Limits on short-range order in an alloy on the bcc lattice

The infinite bcc lattice consists of the integer points (x, y, z) with all three coordinates even or all odd, with metric R² = x² + y² + z². A fraction θ of the sites hold solute atoms (n = 1), and the rest host atoms (n = 0). Each symmetry class of pairs has a mean P = ⟨nᵢnⱼ⟩ and a Warren–Cowley parameter α = (P − θ²)/(θ − θ²).

class | R² | example | pairs per site
1 | 3 | (0,0,0) to (1,1,1) | 4
2 | 4 | (0,0,0) to (2,0,0) | 3
4 | 11 | (0,0,0) to (3,1,1) | 12
5 | 12 | (0,0,0) to (2,2,2) | 4

Bound α₅ from both sides, over all arrangements with (θ, α₁, α₂, α₄) = (2/5, −0.6, 0.6, −0.35), (1/4, −0.3, −0.2, −0.1) or (1/6, −0.2, −0.15, −0.15).

An inequality that holds in every state of a small cluster can be averaged over all the cluster's symmetry images. That makes it a linear constraint on the moments (θ, P₁, P₂, P₄, P₅) in any configuration, periodic or not. Below, a, b, c, … are the values on a cluster's sites, in order, and brackets give the classes of their pairs. Coexisting domains of periodic structures attain any weighted mean of their moments.

For (2/5, −0.6, 0.6, −0.35), P = (4 + 6α)/25.
Trivially P₁ ≥ 0, so α₁ ≥ −2/3. Let I be solute atoms only at (0,0,−2), (2,0,−2), (0,2,−2), (2,2,−2), (0,0,0), (2,0,0), (0,2,0), (2,2,0), (5,1,1), (1,5,1), (1,−1,3), (−1,1,3), (1,1,3), (3,1,3), (5,1,3), (1,3,3), (1,5,3), with periods (4,4,4), (4,−4,4), (−4,4,4) (64-site cell, space group Im-3m), with moments (17/64, 0, 1/8, 3/32, 1/32). Let II be solute atoms only where x ≡ 0 mod 2 (2-site cell, B2 order), with moments (1/2, 0, 1/2, 0, 1/2). The mixture (32/75) I + (43/75) II attains it.
On the pair a (0,0,0), b (1,1,1) [in class 1], L₁ = ⟨a(1−b)⟩ = θ − P₁ ≥ 0.
P₁ = θ − L₁ ≤ 2/5, so α₁ ≤ 1. Let III be the pure host, with moments (0, 0, 0, 0, 0). Let IV be the pure solute, with moments (1, 1, 1, 1, 1). The mixture (3/5) III + (2/5) IV attains it.

Now fix α₁ = −0.6, so that P₁ = 2/125.
On the tetrahedron a (0,0,0), b (2,0,0), c (1,−1,1), d (1,1,1) [ac, ad, bc, bd in class 1; ab, cd in 2], the integer N = a+b+c+d has ⟨N⟩ = 4θ and ⟨N²⟩ = 4θ + 8P₁ + 4P₂, so (N−1)(N−2) ≥ 0 gives L₂ = 1 − 4θ + 4P₁ + 2P₂ ≥ 0.
P₂ = (4θ + L₂ − 1 − 4P₁)/2 ≥ 67/250, so α₂ ≥ 9/20. Let V be solute atoms only where x + y + z ≡ 0 mod 4 (4-site cell, D0₃ order), with moments (1/4, 0, 0, 0, 0). Let VI be solute atoms only where x + y + z ≡ 0, 1 mod 4 (4-site cell, B32 order), with moments (1/2, 1/4, 0, 1/4, 0). The mixture (2/5) V + (67/125) II + (8/125) VI attains it.
On (0,0,0), (2,0,0) [in class 2], L₃ = ⟨b(1−a)⟩ = θ − P₂ ≥ 0.
P₂ = θ − L₃ ≤ 2/5, so α₂ ≤ 1. The mixture (27/125) III + (96/125) II + (2/125) IV attains it.

Now fix α₂ = 0.6, so that P₁ = 2/125 and P₂ = 38/125.
Trivially P₄ ≥ 0, so α₄ ≥ −2/3. Let VII be solute atoms only at (1,1,−1), (0,0,0), (1,−1,1), (−1,1,1), (1,1,1), (3,3,1), (3,1,3), (−1,3,3), (1,3,3), with periods (4,4,0), (4,0,4), (0,4,4) (32-site cell, space group Fm-3m), with moments (9/32, 1/16, 1/8, 0, 1/8). Let VIII be solute atoms only where x + y − z ≡ 0, 1, 2 mod 8 (8-site cell, space group R-3m), with moments (3/8, 3/16, 1/8, 1/16, 1/8). The mixture (161/625) V + (88/625) VII + (24/625) VIII + (352/625) II only reaches −197/300.
On a (1,−1,−1), b (−1,1,−1), c (1,1,−1), d (0,0,0), e (2,0,0), f (0,2,0), g (2,2,0), k (−1,−1,1), l (1,−1,1), m (−1,1,1), o (1,1,1), p (0,0,2), r (2,0,2), s (0,2,2), add these lines, whose means follow the arrows:
  3(a + b + g + k + r + s) − 3(c + d + e + f + l + m + o + p) → −6θ
  3(ce + cf + el + fm + lp + mp) + 2(ae + bf + cd + cg + dl + dm + eo + fo + kp + lr + ms + op) + ad + bd + dk + go + or + os → 48P₁
  co + de + df + dp + lo + mo − (ac + al + bc + bm + eg + er + fg + fs + kl + km + pr + ps) → −6P₂
  −(af + ap + be + bp + cr + cs + ek + fk + gl + gm + ls + mr) − 2(ag + ar + bg + bs + kr + ks) → −24P₄
  cl + cm + ef + ep + fp + lm − (ao + bo + dg + dr + ds + ko) → 0, in a further class 3, with R² = 8
Over 2¹⁴ states the least sum is −6, so L₄ = 1 − θ + 8P₁ − P₂ − 4P₄ ≥ 0.
P₄ = (1 − θ + 8P₁ − P₂ − L₄)/4 ≤ 53/500, so α₄ ≤ −9/40. Let IX be solute atoms only where z ≡ 0 mod 3 (3-site cell, C11b order), with moments (1/3, 0, 2/9, 1/9, 0). Let X be solute atoms only where x + y + z ≡ 0, 2 mod 5 (5-site cell, space group R-3m), with moments (2/5, 1/20, 1/5, 1/5, 3/20). Let XI be solute atoms only where 3x − z ≡ 0, 2 mod 8 (4-site cell, space group Imma), with moments (1/2, 1/8, 1/3, 7/24, 1/4). The mixture (66/125) IX + (3/25) X + (34/125) II + (2/25) XI attains it.

Now fix α₄ = −0.35, so that P₁ = 2/125, P₂ = 38/125 and P₄ = 19/250.
On the tetrahedron a (1,1,−1), b (0,2,0), c (−1,−1,1), d (2,0,2) [ab in 1; ad, bc, cd in 4; ac, bd in 5], N = a+b+c+d has ⟨N⟩ = 4θ and ⟨N²⟩ = 4θ + 2P₁ + 6P₄ + 4P₅, so (N−1)(N−2) ≥ 0 gives L₅ = 1 − 4θ + P₁ + 3P₄ + 2P₅ ≥ 0.
P₅ = (4θ + L₅ − 1 − P₁ − 3P₄)/2 ≥ 89/500, so α₅ ≥ 3/40. Let XII be solute atoms only where z ≡ 0, 1 mod 5 (5-site cell, space group I4/mmm), with moments (2/5, 1/5, 4/15, 2/15, 0). The mixture (7/250) V + (549/1000) IX + (3/200) XII + (89/250) II + (13/250) VI attains it.
On a (0,0,−2), b (2,0,−2), c (−1,−1,−1), d (1,−1,−1), e (−1,1,−1), f (1,1,−1), g (0,−2,0), k (2,−2,0), l (0,0,0), m (2,0,0), o (0,2,0), p (2,2,0), r (−1,−1,1), s (1,−1,1), t (−1,1,1), u (1,1,1), v (0,0,2), w (2,0,2), add:
  10(c + e + r + t) + 8(a + g + o + v) + 2(d + f + s + u) → 80θ
  8(dm + fm + ms + mu) + 5(ac + ad + ae + af + cg + dg + eo + fo + gr + gs + ot + ou + rv + sv + tv + uv) → 112P₁
  2(ce + cr + df + ds + et + fu + rt + su) − 4(al + gl + lo + lv) → 0, in class 2
  −5(ar + as + at + au + co + cv + do + dv + eg + ev + fg + fv + gt + gu + or + os) − 8(cm + em + mr + mt) → −112P₄
  −4(ak + ap + bg + bo + gw + kv + ow + pv) − 12(cu + dt + es + fr) → −80P₅
  4(bl + kl + lp + lw) − 2(cf + cs + de + dr + eu + ft + ru + st) → 0, in class 3
  4(bw + kp) − 4(av + go) → 0, in a further class 6, with R² = 16
Over 2¹⁸ states the least sum is 0, so L₆ = 5θ + 7P₁ − 7P₄ − 5P₅ ≥ 0.
P₅ = (5θ + 7P₁ − 7P₄ − L₆)/5 ≤ 79/250, so α₅ ≤ 13/20. Let XIII be solute atoms only where 3x − z ≡ 0 mod 8 (4-site cell, space group Immm), with moments (1/4, 0, 1/12, 1/12, 1/8). Let XIV be solute atoms only at (0,0,0), (0,2,0), (1,−1,1), (3,1,1), (−1,3,1), (−2,0,2), (2,2,2), (1,−1,3), (−1,1,3), (1,1,3), (−1,3,3), (1,1,5), with periods (4,4,0), (4,0,4), (0,4,4) (32-site cell, space group I4₁/amd), with moments (3/8, 1/16, 7/48, 3/16, 3/16). The mixture (394/1125) XIII + (16/1125) XIV + (8/75) X + (169/375) II + (88/1125) XI only reaches 221/360. These bounds on α₅ span 35% of a lone pair's range, −2/3 to 1. They rule out α₅ = 0.

For (1/4, −0.3, −0.2, −0.1), P = (1 + 3α)/16, so P₁ = 1/160, P₂ = 1/40 and P₄ = 7/160.
Trivially P₅ ≥ 0, so α₅ ≥ −1/3. Let XV be solute atoms only at (0,0,0), (2,2,0), (4,2,0), (0,4,0), (0,2,2), (0,2,4), with periods (3,3,3), (3,−3,3), (−3,3,3) (27-site cell, space group Im-3m), with moments (2/9, 0, 1/27, 2/27, 0). Let XVI be solute atoms only where x + y − z ≡ 0, 3 mod 8 (8-site cell, space group R-3m), with moments (1/4, 1/32, 0, 3/32, 0). The mixture (9/40) XV + (1/2) V + (1/5) XVI + (3/40) IX attains it.
On a cluster of 16 sites, optimized weights (not listed), checked on all 2¹⁶ states, give L₇ = 2 − 8θ + 25P₁ + 13P₂ − 6P₄ − 4P₅ ≥ 0.
P₅ = (2 − 8θ + 25P₁ + 13P₂ − 6P₄ − L₇)/4 ≤ 7/128, so α₅ ≤ −1/24. Let XVII be solute atoms only at (0,0,0), (2,2,0), (−1,3,1), (0,−2,2), (−2,0,2), (1,1,3), with periods (4,4,0), (4,0,4), (0,4,4) (32-site cell, space group Fd-3m), with moments (3/16, 0, 0, 1/16, 1/32). Let XVIII be solute atoms only where x + y + z ≡ 0 mod 3 (3-site cell, space group P-3m1), with moments (1/3, 1/12, 0, 1/6, 1/12). The mixture (1/10) XVII + (21/40) V + (3/10) XIII + (3/40) XVIII only reaches −1/12. These bounds on α₅ span 22% of a lone pair's range, −1/3 to 1. They rule out α₅ = 0.

For (1/6, −0.2, −0.15, −0.15), P = (1 + 5α)/36, so P₁ = 0, P₂ = 1/144 and P₄ = 1/144.
Trivially P₅ ≥ 0, so α₅ ≥ −1/5. Let XIX be solute atoms only where z ≡ 0 mod 4 (4-site cell, space group P4/mmm), with moments (1/4, 0, 1/6, 0, 0). The mixture (31/96) III + (3/32) XV + (9/16) V + (1/48) XIX attains it.
On a (1,−1,−1), b (1,1,−1), c (0,0,0), d (2,0,0), e (0,2,0), f (2,2,0), g (1,−1,1), k (−1,1,1), l (1,1,1), m (0,0,2), o (2,0,2), add:
  2k − 2(b + c + d + g + l) → −8θ
  4ad + 3(bd + dg + ek + km) + 2(bc + be + bf + cg + ck + cl + dl + el + gm + go + lm) → 38P₁
  3(ab + ag) + 2(bl + cd + ce + cm + df + do + gl + kl) + ef + mo → 24P₂
  af + ao − (ae + am + fk + ko) − 2dk → −4P₄
  −2(eo + fm) − 4ak → −8P₅
  2bg − (bk + gk) → 0, in class 3
Over 2¹¹ states the least sum is −2, so L₈ = 1 − 4θ + 19P₁ + 12P₂ − 2P₄ − 4P₅ ≥ 0.
P₅ = (1 − 4θ + 19P₁ + 12P₂ − 2P₄ − L₈)/4 ≤ 29/288, so α₅ ≤ 21/40. Let XX be solute atoms only at (0,0,0), with periods (2,2,2), (2,−2,2), (−2,2,2) (8-site cell, space group Im-3m), with moments (1/8, 0, 0, 0, 1/8). Let XXI be solute atoms only at (0,0,0), with periods (0,2,0), (2,0,2), (2,0,−2) (4-site cell, space group P4/mmm), with moments (1/4, 0, 1/12, 0, 1/4). The mixture (11/18) XX + (1/9) XVII + (7/36) V + (1/12) XXI attains it. These bounds on α₅ span 60% of a lone pair's range, −1/5 to 1.

The searches whose results were kept took 3 s.